Bounds on the magnetization curve of the spin-1/2 Heisenberg antiferromagnet on a modulated body-centred cubic lattice, J = (1, 1/3, 2/3)

Spins 1/2 sit on an infinite body-centred cubic lattice with a periodic pattern of couplings. Its 3D cell has two sites (A1, A2), and A2(1,1,0) is A2 shifted by (1,1,0) cells. Each cell's eight bonds form three symmetry classes:
class 1, J₁ = 1: A1–A2, A1–A2(1,1,0) (making chains)
class 2, J₂ = 1/3: A1–A2(0,0,1), A1–A2(1,1,1) (making chains)
class 3, J₃ = 2/3: A1–A1(1,0,0), A1–A1(0,1,0), A2–A2(1,0,0), A2–A2(0,1,0) (making sheets)
H = Σ J Sᵢ·Sⱼ − h Σ Sᶻᵢ counts each bond once, with ħ = 1. Bound the ground-state energy per site e at every h ≥ 0, and the field h* at which all spins become polarized.

Decimal bounds and ranges are rounded outwards (lower ends down, upper ends up). Gaps and the trial energy's size come from the rounded bounds.

Let c₁, c₂, c₃ be the mean of ⟨S·S⟩ over each class, and m that of ⟨Sᶻ⟩. Then e = c₁ + (1/3)c₂ + (4/3)c₃ − hm. A piece with total spin T has Tᶻ ≤ T, so any rising line under its levels, plotted against T, is an operator inequality in Tᶻ. Averaged over the piece's symmetry copies, it holds for these means in any state. S₁, S₂, … are a piece's spins as listed, and a sum of spins shares its letter with its quantum number.

The bond A1–A2 has levels −3/4, 1/4 at T = 0, 1, so c₁ ≥ max[−3/4, 2m − 3/4].
The bond A1–A2(0,0,1) likewise gives c₂ ≥ max[−3/4, 2m − 3/4].
The bond A1–A1(1,0,0) likewise gives c₃ ≥ max[−3/4, 2m − 3/4].
(a) On the six-arm star {A1, A2, A1(1,0,0), A1(−1,0,0), A1(0,1,0), A1(0,−1,0), A2(1,1,0)}, K = S₂+…+S₇ and T = S₁+K give S₁·K = (1/2)T(T+1) − (1/2)K(K+1) − 3/8. Its lowest level for each T is −1, −3/2, −2, 3/2 at T = 1/2, 3/2, 5/2, 7/2, and Tᶻ averages to 7m. So
  2c₁ + 4c₃ ≥ max[−2, (49/2)m − 43/4].
(b) On the square {A1, A1(0,0,1), A2(0,0,1), A2(1,1,1)} (opposite corners first), K = S₁+S₂, L = S₃+S₄ and T = K+L give K·L = (1/2)T(T+1) − (1/2)L(L+1) − (1/2)K(K+1). Its lowest level for each T is −2, −1, 1 at T = 0, 1, 2, and Tᶻ averages to 4m. So
  2c₁ + 2c₂ ≥ max[−2, 4m − 2, 8m − 3].
(c) On the complete bipartite graph of 2 + 3 sites {A1, A1(1,1,0), A1(1,0,0), A1(0,1,0), A2(1,1,0)}, K = S₁+S₂, L = S₃+S₄+S₅ and T = K+L give K·L = (1/2)T(T+1) − (1/2)L(L+1) − (1/2)K(K+1). Its lowest level for each T is −5/2, −1, 3/2 at T = 1/2, 3/2, 5/2, and Tᶻ averages to 5m. So
  2c₁ + 4c₃ ≥ max[−5/2, (15/2)m − 13/4, (25/2)m − 19/4].

Minimizing e under these, with c₁ ≤ 1/4, c₂ ≤ 1/4, c₃ ≤ 1/4 and |m| ≤ 1/2, gives a broken line:
h | optimal c₁, c₂, c₃ | optimal m | e ≥
0 to 2/3 | −1/4, −3/4, −3/8 | 0 | −1
2/3 to 19/6 | −1/4, −5/12, −3/8 | 1/6 | −8/9 − (1/6)h
19/6 to 23/6 | −1/4, −1/4, −7/32 | 1/4 | −5/8 − (1/4)h
23/6 to 16/3 | −7/36, −7/36, −7/36 | 5/18 | −14/27 − (5/18)h
above 16/3 | 1/4, 1/4, 1/4 | 1/2 | 2/3 − (1/2)h
As e is concave in h, and its slope is at least −1/2, only the corners need proof, each by a positive combination of the inequalities:
  h = 0: e = (2/3)(c₁ + 2c₃) + (1/3)(c₁ + c₂) ≥ −2/3 − 1/3 = −1
  h = 2/3: e = (2/3)(c₁ + 2c₃) + (1/3)(c₁ + c₂ − 2m) ≥ −2/3 − 1/3 = −1
  h = 19/6: e = (1/3)(c₁ + c₂ − 2m) + (1/6)(4c₁ + 8c₃ − 15m) ≥ −1/3 − 13/12 = −17/12
  h = 23/6: e = (1/3)(c₁ − 2m) + (1/3)(c₂ − 2m) + (1/6)(4c₁ + 8c₃ − 15m) ≥ −1/4 − 1/4 − 13/12 = −19/12
  h = 16/3: e = (c₁ − 2m) + (1/3)(c₂ − 2m) + (4/3)(c₃ − 2m) ≥ −3/4 − 1/4 − 1 = −2

Trial states give upper bounds. In the cone state the spins have azimuth 0° at A1, 180° at A2, advancing by 180°, 180° and 0° per cell along the axes, and one polar angle θ. So e ≤ −(2/3) sin²θ + (2/3) cos²θ − (1/2)h cos θ, which is least at cos θ = (3/16)h, up to 1.
State 1 has all spins up: c₁ = 1/4, c₂ = 1/4, c₃ = 1/4 and m = 1/2, so e ≤ 2/3 − (1/2)h.

The pieces are added one at a time below. Gaps are relative to 0.666, the size of the trial energy at h = 0. The last column is what the inequalities allow once e is at most the trial energy, before that is rounded.
h | e ≥ from bonds | with (a) | with (b) | with (c) | e ≤ | gap | m over its saturated value
0 | −2.000 | −1.167 | −1.000 | −1.000 | −0.666 (cone) | 50% | ≤ 0.48
1 | −2.000 | −1.167 | −1.070 | −1.056 | −0.713 (cone) | 52% | ≤ 0.60
2 | −2.000 | −1.306 | −1.278 | −1.223 | −0.854 (cone) | 55% | ≤ 0.69
3 | −2.000 | −1.514 | −1.487 | −1.389 | −1.088 (cone) | 45% | 0.07 to 0.79
4 | −2.000 | −1.723 | −1.695 | −1.630 | −1.416 (cone) | 32% | 0.25 to 0.88
5 | −2.000 | −1.931 | −1.917 | −1.908 | −1.838 (cone) | 11% | 0.46 to 0.97

Above h = 16/3 the lower bound equals the polarized state's energy, so h* ≤ 16/3 < 5.334. The cone is lower than that state up to h = 16/3. So h* = 16/3 exactly.